23 free fermions in a polyomino of 13 squares

· A B · ·
C D E F G
H I J · ·
K L M · ·

A to M are unit squares. Spinless fermions fill the lowest 23 levels λₙ of the continuum −∇² in their union, which has hard walls. Bound each level and the total energy. Which level is sin πx sin πy?

Bounds are rounded outwards (lower ones down, upper ones up). Gaps and percentages come from the printed bounds.

With area 13, the Li–Yau bound on the sum is 2π×23²/13 ≥ 255.6. Cutting the region into rectangles, and freeing each side that isn't entirely wall, lowers every level. A rectangle's levels are π² times the sum of (half-waves/length)² along x and y:

piece | size | hard on | levels/π²
AB | 2×1 | left, right, top | (1/2)² + (1/2)² = 1/2; 1 + (1/2)² = 5/4; (1/2)² + (3/2)² = 5/2; (3/2)² + (1/2)² = 5/2; too high: 1 + (3/2)² = 13/4
CDEHIJKLM | 3×3 | left, bottom | (1/6)² + (1/6)² = 1/18; (1/6)² + (1/2)² = 5/18; (1/2)² + (1/6)² = 5/18; (1/2)² + (1/2)² = 1/2; (1/6)² + (5/6)² = 13/18; (5/6)² + (1/6)² = 13/18; (1/2)² + (5/6)² = 17/18; (5/6)² + (1/2)² = 17/18; (1/6)² + (7/6)² = 25/18; (5/6)² + (5/6)² = 25/18; (7/6)² + (1/6)² = 25/18; (1/2)² + (7/6)² = 29/18; (7/6)² + (1/2)² = 29/18; (5/6)² + (7/6)² = 37/18; (7/6)² + (5/6)² = 37/18; (1/6)² + (3/2)² = 41/18; (3/2)² + (1/6)² = 41/18; (1/2)² + (3/2)² = 5/2; (3/2)² + (1/2)² = 5/2; too high: (7/6)² + (7/6)² = 49/18
FG | 2×1 | right, bottom, top | (1/4)² + 1 = 17/16; (3/4)² + 1 = 25/16; too high: (5/4)² + 1 = 41/16

Hard partitions raise every level:

piece | size | levels/π²
AB, FG | 2×1 | (1/2)² + 1 = 5/4; 1 + 1 = 2; too high: (3/2)² + 1 = 13/4
CDEHIJKLM | 3×3 | (1/3)² + (1/3)² = 2/9; (1/3)² + (2/3)² = 5/9; (2/3)² + (1/3)² = 5/9; (2/3)² + (2/3)² = 8/9; (1/3)² + 1 = 10/9; 1 + (1/3)² = 10/9; (2/3)² + 1 = 13/9; 1 + (2/3)² = 13/9; (1/3)² + (4/3)² = 17/9; (4/3)² + (1/3)² = 17/9; 1 + 1 = 2; (2/3)² + (4/3)² = 20/9; (4/3)² + (2/3)² = 20/9; 1 + (4/3)² = 25/9; (4/3)² + 1 = 25/9; (1/3)² + (5/3)² = 26/9; (5/3)² + (1/3)² = 26/9; (2/3)² + (5/3)² = 29/9; (5/3)² + (2/3)² = 29/9; too high: (4/3)² + (4/3)² = 32/9

Crouzeix–Raviart levels μₙ on triangles of diameter at most h give 1/λₙ ≤ 1/μₙ + (0.1893h)² (Liu). This proves λ₂₅ ≥ 31, which lets the Lehmann–Goerisch method turn 24 piecewise polynomial Ritz functions into lower bounds. Level by level, there are four lower bounds and two upper ones:

n | ≥ cut | ≥ enclosing 5×4 box | ≥ Liu | ≥ Lehmann | ≤ Ritz | ≤ partitioned
1 | 0.54 | 1.01 | 1.88 | 1.88951 | 1.88953 | 2.20
2 | 2.74 | 2.19 | 3.90 | 3.91952 | 3.91953 | 5.49
3 | 2.74 | 2.86 | 5.30 | 5.32604 | 5.32606 | 5.49
4 | 4.93 | 4.04 | 6.75 | 6.78003 | 6.78005 | 8.78
5 | 4.93 | 4.16 | 8.12 | 8.18086 | 8.18089 | 10.97
6 | 7.12 | 5.94 | 9.86 | 9.92002 | 9.92004 | 10.97
7 | 7.12 | 6.02 | 10.87 | 10.94050 | 10.94052 | 12.34
8 | 9.32 | 6.93 | 11.41 | 11.47153 | 11.47154 | 12.34
9 | 9.32 | 7.13 | 12.30 | 12.37481 | 12.37483 | 14.26
10 | 10.48 | 8.78 | 13.98 | 14.06678 | 14.06680 | 14.26
11 | 12.33 | 9.10 | 15.00 | 15.10721 | 15.10724 | 18.65
12 | 13.70 | 10.26 | 15.81 | 15.93747 | 15.93750 | 18.65
13 | 13.70 | 10.48 | 17.08 | 17.23124 | 17.23127 | 19.74
14 | 13.70 | 11.44 | 18.53 | 18.69214 | 18.69216 | 19.74
15 | 15.42 | 11.86 | 19.60 | 19.73920 | 19.73921 | 19.74
16 | 15.90 | 12.33 | 20.37 | 20.57101 | 20.57110 | 21.94
17 | 15.90 | 13.42 | 20.89 | 21.07678 | 21.07682 | 21.94
18 | 20.28 | 14.82 | 23.71 | 23.97312 | 23.97335 | 27.42
19 | 20.28 | 15.42 | 23.96 | 24.24459 | 24.24474 | 27.42
20 | 22.48 | 15.81 | 25.29 | 25.55878 | 25.55920 | 28.52
21 | 22.48 | 16.18 | 26.19 | 26.50344 | 26.50393 | 28.52
22 | 24.67 | 16.67 | 27.87 | 28.17800 | 28.17926 | 31.81
23 | 24.67 | 17.00 | 28.51 | 28.88548 | 28.88672 | 31.81

Below, bracketing sums the cut and partitioned columns, and the finer Liu row and the last row sum theirs. The other rows are separate runs. Rows with a polynomial degree use Lehmann–Goerisch and Ritz, on meshes that are plain or graded towards the re-entrant corners. Liu's totals are compared with the last upper bound.

method | size | total ≥ | total ≤ | gap/upper | time
bracketing | 3 and 3 pieces | 294 | 413 | 29% | –
Liu, h = 0.35 | 588 edges | 326.9 | – | 12% | 0.1 s
Liu, h = 0.088 | 9840 edges | 367.1 | – | 0.94% | 2.6 s
degree 2 | 173 functions | no bound, as Ritz value 24 is 31.49 | 385.9 | – | 20 ms
degree 3 | 415 functions | 364.7 | 371.5 | 1.8% | 70 ms
degree 3, graded | 721 functions | 367.2 | 371.2 | 1.1% | 0.1 s
degree 5, graded | 2951 functions | 370.5680 | 370.5723 | 0.0012% | 0.4 s

The function sin πx sin πy vanishes on every grid line, so 2π² = 19.739… is an exact level. Only the enclosure of λ₁₅ contains it, so it is that level, and simple. It has 13 nodal domains, where Courant's theorem allows 15.